Onsager's bound for 90 ions in a round harmonic trap

90 classical point ions move in three dimensions: 40 of kind A (charge q = 1, stiffness s = 1) and 50 of kind B (charge q = 3, stiffness s = 3). A pair at distance r has the energy qq′/r, and the trap gives each particle qsρ²/2, where ρ is its distance from the centre. A charge 10 of the same sign is fixed at the centre. Enclose the lowest energy E₀.

Bounds are rounded outwards (lower ones down, upper ones up). Percentage gaps come from the printed bounds.

Onsager's idea is to smear each charge over a ball of radius a. By Newton's theorem that can only lower the repulsions, and it adds the self-energy 3q²/(5a). The result is a charged fluid, whose energy is convex in its density, so it can't lie below the fluid's equilibrium.

The fluid. A layer that encloses the charge y balances at ρ³ = y/s, and adds (3/2)(sy²)^(1/3) per unit charge, whose integral is 0.9(sy⁵)^(1/3). Stiffer kinds lie inside, with empty gaps between them.
kind | y | ρ | energy
B | 10 to 160 | 1.494 to 3.764 | 6060.66
A | 160 to 200 | 5.429 to 5.848 | 1911.91
The total is 7972.57.

Smearing also raises a particle's trap energy by (3/10)qsa². The two costs are least at a³ = q/s, when the ball has the fluid's density, and then total 0.9q²/a. The table uses the unrounded a.
kind | a | cost each | cost in all
A | 1 | 0.9 | 36.00
B | 1 | 8.1 | 405.00
Subtracting 441.00 gives E₀ ≥ 7531.5.

The best of 170 numerical descents gives 7531.5 ≤ E₀ ≤ 7556.2. Its particles lie at these ρ:
kind | fluid | crystal | 2a | median distance to the nearest particle of any kind
A | 5.43–5.85 | 40 at 5.60–5.62 | 2.00 | 2.80
B | 1.49–3.76 | 9 at 1.87–1.94, 41 at 2.83–3.17 | 2.00 | 1.56

Overlapping balls account for 6.8% of the gap (uncertified, from unrounded values): 143 BB pairs within 2.00, the closest at 1.47. The rest is the smeared crystal's energy above the fluid's. Relative to the correlation energy, 416.4, by which the crystal undercuts the 7972.57 of the fluid, the gap is 5.9%. Other shapes, each at its best size, do no better:
smearing | lower bound | gap
hollow spheres | 7509.5 | 11%
Gaussian clouds | 7516.6 | 9.5%
balls of one radius, 1 | 7531.5 | 5.9%

By the virial theorem the trap holds a third of E₀, so in any ground state its energy is between 2510.5 and 2518.8.